First hole band in a continuum model of alternately twisted trilayer WSe₂ at 3.7°

Take a moiré period of 5.1 nm and a mass of 0.43 mₑ, rounded so that a wave p = (h, j), in reciprocal vectors 60° apart, costs 179|p|² = 179(h² + hj + j²) meV. Summing over g = (1, 0), (−1, 1), (0, −1), and with illustrative couplings, one valley's holes see −30 Σ cos(g·r + 108°) in layer 1, −60 Σ cos(g·r − 108°) in layer 2 and −30 Σ cos(g·r + 108°) in layer 3. Tunnelling out of layer 2 multiplies by −6 Σ exp(iq·r), over q = (−1/3, −1/3), (2/3, −1/3), (−1/3, 2/3). Bloch vector k has p = k + G + K in layers 1 and 3 and k + G − K in layer 2, with K = (1/3, 1/3). G is any reciprocal vector. With bands E₁(k) ≤ E₂(k) ≤ …, bound the first one's width W and the gap Δ = min E₂ − max E₁, and test whether the band is topological.

Bounds not marked as approximate are rounded outwards (lower ones down, upper ones up), scaled squared distances up and margins down. Percentages and bounds on W and Δ come from the printed numbers.

The potential is at least −176.1 and the tunnelling at most 25.5 in norm, so H ≥ 179|p|² − 201.6. Using that on the waves beyond a cutoff, in the Schur complement, gives a lower matrix to set against Ritz's. At Γ and ±K, combine each wave with its turns by 120°, which takes (1, 0) to (−1, 1), and by 240°, weighted by 1, ωᵐ and ω²ᵐ, with ω = exp(2πi/3). H conserves this rotation index m, and the waves with |p|² ≤ 1/3 give these small matrices:

k | m | layer: diagonal entry | size of coupling | lowest level ≤ | with more waves
Γ | 0 | 1: 179/3 − 30 cos 108° ≈ 68.94; 2: 179/3 − 60 cos 108° ≈ 78.21; 3: 179/3 − 30 cos 108° ≈ 68.94 | 12, 12 | 56.0 | [52.6, 52.7]
Γ | 1 | 1: 179/3 − 30 cos 228° ≈ 79.74; 2: 179/3 − 60 cos 228° ≈ 99.81; 3: 179/3 − 30 cos 228° ≈ 79.74 | 6, 6 | 76.7 | [67.4, 67.5]
Γ | 2 | 1: 179/3 − 30 cos 348° ≈ 30.32; 2: 179/3 − 60 cos 348° ≈ 0.98; 3: 179/3 − 30 cos 348° ≈ 30.32 | 6, 6 | −1.2 | [−20.1, −20.0]
K | 0 | 1: 179/3 − 30 cos 108° ≈ 68.94; 2: 0; 3: 179/3 − 30 cos 108° ≈ 68.94 | 6√3, 6√3 | −3.0 | [−36.5, −36.4]
K | 1 | 1: 179/3 − 30 cos 348° ≈ 30.32; 3: 179/3 − 30 cos 348° ≈ 30.32 | 0 | 30.4 | [24.1, 24.2]
K | 2 | 1: 179/3 − 30 cos 228° ≈ 79.74; 3: 179/3 − 30 cos 228° ≈ 79.74 | 0 | 79.8 | [73.8, 73.9]
−K | 0 | 1: 0; 2: 179/3 − 60 cos 108° ≈ 78.21; 3: 0 | 6√3, 6√3 | −2.6 | [−10.7, −10.6]
−K | 1 | 2: 179/3 − 60 cos 348° ≈ 0.98 | – | 1.0 | [−19.7, −19.6]
−K | 2 | 2: 179/3 − 60 cos 228° ≈ 99.81 | – | 99.9 | [80.6, 80.7]

In the whole zone |k| ≤ 1/√3, and one lower matrix serves for all levels below 26 if the omitted waves lie higher:

waves | omitted waves at least | upper − lower for E₁ and E₂ at the corners
36 | 179(√(13/3) − 1/√3)² − 201.6 ≈ 203 | up to about 5.2
63 | 179(√(19/3) − 1/√3)² − 201.6 ≈ 472 | up to about 0.19
108 | 179(√(31/3) − 1/√3)² − 201.6 ≈ 1043 | up to about 0.0014

The rotations and a mirror with complex conjugation leave 1/6 of the zone, a triangle with corners Γ = (0, 0), K′ = (2/3, −1/3) and K = (1/3, 1/3) (K′ is equivalent to −K). Cut it into cells, and let μ ≤ E₁ be the lower matrix's least eigenvalue. For any point c, μ − 179|k − c|² is concave in k, so its least value at the corners bounds the whole cell. With rounded entries, four triangles give E₁ ≥ −42.0:

corners | μ there | c | 179 × squared distance to c | least difference
Γ, (1/3, −1/6), (1/6, 1/6) | −20.1, −22.3, −28.7 | (0.19, 0.07) | 9.8, 7.7, 1.4 | −30.1
(1/6, 1/6), (1/3, −1/6), K | −28.7, −22.3, −36.5 | (0.33, 0.16) | 4.6, 19.0, 5.5 | −42.0
(1/3, −1/6), (1/2, 0), K | −22.3, −28.7, −36.5 | (0.33, 0.16) | 19.0, 4.9, 5.5 | −42.0
(1/3, −1/6), K′, (1/2, 0) | −22.3, −19.7, −28.7 | (0.47, −0.07) | 7.4, 10.1, 1.5 | −30.2

From above, freeze each cell's lowest state at its centre. Its energy is convex in k, so the corners prove E₁ ≤ −8.2:

corners | frozen state's energy there
Γ, (1/3, −1/6), (1/6, 1/6) | −13.3, −17.2, −21.7
(1/6, 1/6), (1/3, −1/6), K | −27.6, −8.2, −29.7
(1/3, −1/6), (1/2, 0), K | −8.2, −27.7, −29.6
(1/3, −1/6), K′, (1/2, 0) | −17.2, −13.0, −21.8

E₂ is bounded from below like E₁, after adding to the lower matrix a large multiple of the projector on the centre's lowest state, which has rank one. Conversely, E₁ ≤ −36.489 at K, E₁ ≥ −19.693 at K′ and E₂ ≤ −10.602 at K′, so Δ ≤ 9.091 and W ≥ 16.796. The slack is the distance to that, as a share of it. Now bisect the worst cell repeatedly, each half keeping its parent's bound if that is better. Here the corner values and distances aren't rounded.

triangles, at most | min E₁ ≥ | max E₁ ≤ | min E₂ ≥ | W ≤ | slack | time
4 | −41.7 | −8.2 | −10.9 | 33.5 | 99% | 0.3 s
16 | −36.6 | −17.7 | −10.7 | 18.9 | 13% | 1.3 s
64 | −36.518 | −19.692 | −10.603 | 16.826 | 0.18% | 2.1 s

So 16.796 ≤ W ≤ 16.826 and 9.089 ≤ Δ ≤ 9.091 meV. The band is isolated, with Δ/W ≥ 0.54, and has m = 2, 0 and 1 at Γ, K and −K. Up to sign, their sum is the Chern number modulo 3, so that is a multiple of 3, perhaps zero.

As the bias (half of which is added to layer 1, and half taken from the last layer) varies from its 0 meV, these are the lowest state's m and the least margin by which it lies below the next:

bias | Γ | K | −K
0 | 2, by 44 | 0, by 60 | 1, by 8.9
5 | 2, by 42 | 0, by 58 | 1, by 7.4
15 | 2, by 37 | 0, by 53 | 1, by 2.6
40 | 2, by 25 | 0, by 41 | 0, by 9.6
80 | 2, by 8.2 | 0, by 21 | 0, by 29

So bands 1 and 2 touch at −K between 15 and 40.